Density-matrix bounds for SnH₂⁺ as its Sn–H bonds stretch, (5e, 6o)

The model geometry is C2v, with these bond lengths in Å: each Sn–H 1.73. Angle: H1–Sn–H2 120°. From there Sn–H1 and Sn–H2 are set to r = 1.5, 1.73, 2.1, 2.5, 2.9, 3.5 and 4.3 Å, the pieces moving rigidly. At each point H is the Coulomb Hamiltonian of 5 electrons in the 6 natural orbitals of a ²A₁ CASSCF/def2-TZVP (core potential on Sn) solution, with 9 inner orbitals (4 a₁, 1 a₂, 2 b₁, 2 b₂) kept full. This finite model is defined by its integrals in double precision, and its lower bounds say nothing about the continuum.

Orbitals at 1.73 Å (C2v labels; main atomic weights):
1 (a₁): σ(Sn–H); Sn 5s 62%, H 1s 34%
2 (b₂): σ(Sn–H); H 1s 57%, Sn 5p 40%
3 (a₁): on Sn; Sn 5p 58%, Sn 5s 22%
4 (a₁): σ*(Sn–H); H 1s 47%, Sn 5p 33%
5 (b₂): σ*(Sn–H); Sn 5p 51%, H 1s 42%
6 (b₁): Sn 5pπ

E(r) is H's lowest doublet eigenvalue, in millihartree (mEh) from −214.191 hartree. The correlation energy will mean its depth below Φ, the high-spin determinant of these orbitals with most weight in that state. How do the lower bounds hold up along this path, and what do they prove about its shape?

Energy bounds are rounded outwards (lower ones down, upper ones up). The gaps and percentages that follow come from the printed numbers.

⟨H⟩ is linear in the one- and two-electron density matrices (the moments), so its minimum under conditions that every state obeys is a lower bound, here certified in interval arithmetic. The minimizing moments are called the optimum. With annihilators a, occupations n = a†a and their total N, ⟨B†B⟩ ≥ 0 for any linear combination B of monomials aa (D), a†a† (Q) or a†a (G). For aaa (T1) or a†aa (T2), the three-electron terms cancel in ⟨B†B + BB†⟩ ≥ 0. With S_z = S = 1/2, the sum rules are ⟨X(N↑ − 3)⟩ = ⟨X(N↓ − 2)⟩ = ⟨XS₊⟩ = 0 for X = 1 or a†a.

Full CI gives the trial state Ψ (²A₁), which is numerically exact, so the gaps below are the lower bounds' own slack.
r | natural occupations | weight of Φ | correlation energy | E ≤
1.5 Å | 1.98 1.97 1.00 0.02 0.02 0.01 | 0.97 | 33.3 | −6.801
1.73 Å | 1.97 1.95 1.00 0.04 0.02 0.02 | 0.95 | 43.1 | −43.509
2.1 Å | 1.95 1.89 1.01 0.07 0.06 0.02 | 0.90 | 69.2 | −14.587
2.5 Å | 1.94 1.75 1.01 0.15 0.11 0.03 | 0.80 | 101 | 29.608
2.9 Å | 1.94 1.57 1.01 0.31 0.14 0.03 | 0.68 | 134 | 59.397
3.5 Å | 1.94 1.34 1.00 0.65 0.04 0.03 | 0.54 | 186 | 79.353
4.3 Å | 1.94 1.12 1.00 0.88 0.03 0.03 | 0.43 | 239 | 84.198
At 3.5 Å and 4.3 Å, Φ is a poor reference. It may lie well above the Hartree–Fock determinant, which would make the relative gaps there look smaller.

Lower bounds, with each gap as a share of the correlation energy:
r | DQ | DQG | DQG+T1 | DQG+T1+T2
1.5 Å | −32.9 (78%) | −10.22 (10%) | −7.608 (2.4%) | −6.812 (0.033%)
1.73 Å | −75.4 (74%) | −47.56 (9.4%) | −44.652 (2.7%) | −43.527 (0.042%)
2.1 Å | −65.8 (74%) | −19.93 (7.7%) | −16.77 (3.2%) | −14.630 (0.062%)
2.5 Å | −51.6 (80%) | 23.22 (6.3%) | 26.37 (3.2%) | 29.517 (0.090%)
2.9 Å | −58.7 (88%) | 53.24 (4.6%) | 56.17 (2.4%) | 59.239 (0.12%)
3.5 Å | −52.6 (71%) | 74.80 (2.4%) | 77.11 (1.2%) | 79.313 (0.022%)
4.3 Å | −46.0 (54%) | 80.77 (1.4%) | 82.690 (0.63%) | 84.194 (0.0017%)
mean seconds | 0.05 | 0.1 | 0.2 | 1

Next is the DQG optimum, uncertified. An eigenvalue is the least value of a condition's mean square over B with coefficients of norm 1 (– if above −10⁻⁵). At 3.5 Å and 4.3 Å another doublet is so close that the optimum may resemble a mixture of states.
r | DQG gap | largest difference from Ψ's occupations | T1 eigenvalue | T2 eigenvalue | gap closed by T1
1.5 Å | 3.419 | 0.0062 | −0.0059 | −0.011 | 76%
1.73 Å | 4.051 | 0.0097 | −0.0090 | −0.017 | 72%
2.1 Å | 5.343 | 0.017 | −0.0098 | −0.018 | 59%
2.5 Å | 6.388 | 0.023 | −0.013 | −0.026 | 49%
2.9 Å | 6.157 | 0.028 | −0.028 | −0.036 | 48%
3.5 Å | 4.553 | 0.020 | −0.014 | −0.029 | 51%
4.3 Å | 3.428 | 0.019 | −0.014 | −0.029 | 56%

At 1.73 Å, Ψ has the leading weights |221000⟩ 0.954, |111110⟩ 0.0064, |201200⟩ 0.0061 (digits are occupations of that point's natural orbitals, in order). The DQG optimum violates T2, for example on orbitals 2 [σ(Sn–H)] and 6 [Sn 5pπ]. For B = a†₆↑a₆↓a₂↓ (braces are anticommutators), {B†, B} = n₂↓(1−n₆↑)n₆↓ + (1−n₂↓)n₆↑(1−n₆↓) = n₆↑ − n₂↓n₆↑ + n₂↓n₆↓ − n₆↑n₆↓ has the rounded mean 0.000 in Ψ, but −0.003 in that optimum. Alone, this inequality gives E ≥ −47.52, closing 1.0% of the gap.

That optimum also violates T1, for example on orbitals 1 [σ(Sn–H)], 3 [on Sn], 4 [σ*(Sn–H)] and 6 [Sn 5pπ]. Take B₁ = a₆↑a₄↓a₁↓ and B₂ = a₆↑a₃↓a₁↓.
rounded mean of | Ψ | DQG
{B₁†, B₁} = n₁↓n₄↓n₆↑ + (1−n₁↓)(1−n₄↓)(1−n₆↑) = 1 − n₁↓ − n₄↓ − n₆↑ + n₁↓n₄↓ + n₁↓n₆↑ + n₄↓n₆↑ | 0.0069 | 0.0016
{B₂†, B₂} = n₁↓n₃↓n₆↑ + (1−n₁↓)(1−n₃↓)(1−n₆↑) | 0.0073 | 0.0015
{B₁†, B₂} = [n₁↓n₆↑ − (1−n₁↓)(1−n₆↑)]a†₄↓a₃↓ = −(1 − n₁↓ − n₆↑)a†₄↓a₃↓ | −0.0036 | −0.0035
In the last column the cross term's size exceeds the Cauchy–Schwarz limit √(0.0016×0.0015) = 0.0015. For B = B₁ + B₂, ⟨B†B + BB†⟩ = 0.0016 + 0.0015 − 2×0.0035 = −0.0039, against 0.0070 in Ψ. Alone, this 2×2 block gives E ≥ −47.53, closing 0.7% of the gap.

At 2.5 Å, where the DQG gap is largest in mEh, Ψ has the leading weights |221000⟩ 0.798, |211100⟩ 0.065, |202010⟩ 0.040. The DQG optimum violates T1, for example on orbitals 1 [Sn 5s], 5 [σ*(Sn–H)] and 6 [Sn 5pπ]. For B = a₆↑a₅↑a₁↓, {B†, B} = n₁↓n₅↑n₆↑ + (1−n₁↓)(1−n₅↑)(1−n₆↑) = 1 − n₁↓ − n₅↑ − n₆↑ + n₁↓n₅↑ + n₁↓n₆↑ + n₅↑n₆↑ has the mean 0.005 in Ψ, but −0.006 in that optimum. Alone, this inequality gives E ≥ 23.28, closing 0.9% of the gap.

That optimum also violates T2, for example on orbitals 1 [Sn 5s] and 3 [nonbonding]. For B = a†₁↑a₃↓a₁↓, {B†, B} = (1−n₁↑)n₁↓n₃↓ + n₁↑(1−n₁↓)(1−n₃↓) = n₁↑ − n₁↑n₁↓ − n₁↑n₃↓ + n₁↓n₃↓ has the mean 0.005 in Ψ, but −0.005 in that optimum. Alone, this inequality gives E ≥ 23.25, closing 0.5% of the gap.

At 4.3 Å, Ψ has the leading weights |221000⟩ 0.426, |201200⟩ 0.305, |211100⟩ 0.240. The DQG optimum violates T2, for example on orbitals 1 [Sn 5s], 2 [σ(Sn–H)] and 4 [σ*(Sn–H)]. Take B₁ = a†₁↓a₂↓a₁↑ and B₂ = a†₁↓a₄↓a₁↑.
rounded mean of | Ψ | DQG
{B₁†, B₁} = n₁↑(1−n₁↓)n₂↓ + (1−n₁↑)n₁↓(1−n₂↓) = n₁↓ − n₁↑n₁↓ + n₁↑n₂↓ − n₁↓n₂↓ | 0.000 | −0.003
{B₂†, B₂} = n₁↑(1−n₁↓)n₄↓ + (1−n₁↑)n₁↓(1−n₄↓) | 0.000 | −0.003
{B₁†, B₂} = [n₁↑(1−n₁↓) − (1−n₁↑)n₁↓]a†₂↓a₄↓ = (n₁↑ − n₁↓)a†₂↓a₄↓ | 0.000 | 0.009
The last column's −0.003 for B₁ is already impossible, and the cross term makes it worse. For B = B₁ − B₂, ⟨B†B + BB†⟩ = −0.003 − 0.003 − 2×0.009 = −0.024, against 0.000 in Ψ. Alone, this 2×2 block, the better of two tried, gives E ≥ 80.89, closing 3.5% of the gap.

One point's lower bound and another's upper bound enclose E(4.3 Å) − E(1.73 Å), which the trial energies put at 127.707.
conditions | at least | at most | width over that
DQG | 80.77 − (−43.509) = 124.279 | 84.198 − (−47.56) = 131.758 | 5.9%
DQG+T1 | 82.690 − (−43.509) = 126.199 | 84.198 − (−44.652) = 128.85 | 2.1%
DQG+T1+T2 | 84.194 − (−43.509) = 127.703 | 84.198 − (−43.527) = 127.725 | 0.017%
DQG proves that 1.73 Å is the lowest of these points in this orbital space, whereas DQ cannot rule out 2.1 Å, 2.5 Å, 2.9 Å, 3.5 Å or 4.3 Å.